8 bosons with linear attraction and Coulomb repulsion in 3D

In the 3D continuum (ħ = 1), 8 bosons have H = Σ pᵢ²/2 + Σ (1/rᵢⱼ + rᵢⱼ), with 28 pairs. Bound the lowest energy E at zero total momentum.

Final and intermediate bounds are rounded outwards (lower ones down, upper ones up), with their coefficients rounded in the safe direction. Gaps come from the printed numbers.

1. Hall and Post's identity. At zero total momentum Σ pᵢ² = Σ (pᵢ − pⱼ)²/8, so H is 1/4 of a sum over pairs of h = −∇² + 4/r + 4r.

2. A Coulomb envelope. Positive powers of r are convex in 1/r, so they lie above their tangents, and −∇² − g/r ≥ −g²/(2ℓ + 2)² at angular momentum ℓ.
Touching at r = 1.2, h ≥ −∇² + 9.6 − 1.76/r ≥ 9.6 − 1.76²/4 = 8.8256.
So E ≥ 7·8.8256 ≥ 61.779.

3. Local energies. If φu > 0 and Q = r(h − ε)(φu)/φ ≥ 0, then h ≥ ε at that angular momentum, by Barta's inequality. The polynomial u is the series solution of Q = 0, cut off and rounded down.
ε = 9.2, φ = exp(−1.3r): Q = −ru″ − (2 − 2.6r)u′ + (6.6 − 10.89r + 4r²)u.
Then u = 1 + 3.3r gives Q ≥ 19.4r − 32.0r² + 13.2r³ ≥ 0, as 32.0² ≤ 4·19.4·13.2.
ε = 9.7, φ = exp(−2.5r): Q = −ru″ − (2 − 5r)u′ + (9 − 15.95r + 4r²)u.
Then u = 1 + 4.5r + 7.8r² + 6.7r³ gives Q ≥ 0.25r + 0.025r² + 54.3r³ − 75.7r⁴ + 26.8r⁵ ≥ 0, as 75.7² ≤ 4·54.3·26.8.
ε = 9.88, φ = exp(−2.9r): Q = −ru″ − (2 − 5.8r)u′ + (9.8 − 18.29r + 4r²)u.
Then u = 1 + 4.9r + 9.691r² + 10.14r³ + 5.907r⁴ gives Q ≥ 0.004r + 0.0864r² + 0.01961r³ + 48.234r⁴ − 67.480r⁵ + 23.628r⁶ ≥ 0, as 67.480² ≤ 4·48.234·23.628.
ε = 10.00, φ = exp(−3.6r): Q = −ru″ − (2 − 7.2r)u′ + (11.2 − 22.96r + 4r²)u.
Then u = 1 + 5.6r + 13.34r² + 18.07r³ + 15.44r⁴ + 8.535r⁵ + 2.872r⁶ gives Q ≥ 0.04r + 0.088r² + 0.0096r³ + 0.0228r⁴ + 0.0056r⁵ + 22.033r⁶ − 31.802r⁷ + 11.488r⁸ ≥ 0, as 31.802² ≤ 4·22.033·11.488.
The first polynomial gives E ≥ 7·9.2 = 64.4, and the last E ≥ 7·10.00 = 70.

4. A trial state. With all 8 in exp(−r²/2), the relative motion has the oscillator energy 21/2, half of it kinetic, and Σ⟨1/rᵢⱼ⟩ = 28·√(2/π) ≤ 22.341 and Σ⟨rᵢⱼ⟩ = 28·2√(2/π) ≤ 44.682.

5. The upper bound. Stretching that state by t gives ⟨H⟩ ≤ 21/(4t²) + 22.341/t + 44.682t. At t = 0.88, E ≤ 71.488.

Result: 70 ≤ E ≤ 71.488. Relative to the trial state's kinetic energy, (21/4)/0.88² ≈ 6.78, the gaps are 143% (Coulomb envelope), 105% (first polynomial) and 21.9% (last polynomial). The pair's numerical solution, which guided each ε, would give 70.611 (uncertified).

Second case. 8 bosons have H = Σ pᵢ²/2 + Σ (2/rᵢⱼ + rᵢⱼ), with 28 pairs.

1. Hall and Post's identity. At zero total momentum Σ pᵢ² = Σ (pᵢ − pⱼ)²/8, so H is 1/4 of a sum over pairs of h = −∇² + 8/r + 4r.

2. A Coulomb envelope.
Touching at r = 1.53, h ≥ −∇² + 12.24 − 1.3636/r ≥ 12.24 − 1.3636²/4 ≥ 11.7751.
So E ≥ 7·11.7751 ≥ 82.425.

3. Local energies.
ε = 12.0, φ = exp(−r): Q = −ru″ − (2 − 2r)u′ + (10 − 13r + 4r²)u.
Then u = 1 + 5r gives Q ≥ 47r − 61r² + 20r³ ≥ 0, as 61² ≤ 4·47·20.
ε = 12.5, φ = exp(−2r): Q = −ru″ − (2 − 4r)u′ + (12 − 16.5r + 4r²)u.
Then u = 1 + 6r + 13.2r² + 14.0r³ gives Q ≥ 0.3r + r² + 142.2r³ − 178.2r⁴ + 56r⁵ ≥ 0, as 178.2² ≤ 4·142.2·56.
ε = 12.86, φ = exp(−3.3r): Q = −ru″ − (2 − 6.6r)u′ + (14.6 − 23.75r + 4r²)u.
Then u = 1 + 7.3r + 21.8r² + 36.3r³ + 38.0r⁴ + 26.1r⁵ + 11.5r⁶ gives Q ≥ 0.21r + 1.065r² + 0.17r³ + 0.075r⁴ + 2.06r⁵ + 155.4r⁶ − 168.8r⁷ + 46r⁸ ≥ 0, as 168.8² ≤ 4·155.4·46.
The first polynomial gives E ≥ 7·12.0 = 84, and the last E ≥ 7·12.86 = 90.02.

4. A trial state. As in the last case.

5. The upper bound. Stretching that state by t gives ⟨H⟩ ≤ 21/(4t²) + 44.682/t + 44.682t. At t = 1.1, E ≤ 94.110.

Result: 90.02 ≤ E ≤ 94.110. Relative to the trial state's kinetic energy, (21/4)/1.1² ≈ 4.34, the gaps are 269% (Coulomb envelope), 233% (first polynomial) and 94.2% (last polynomial). The pair's numerical solution would give 91.229 (uncertified).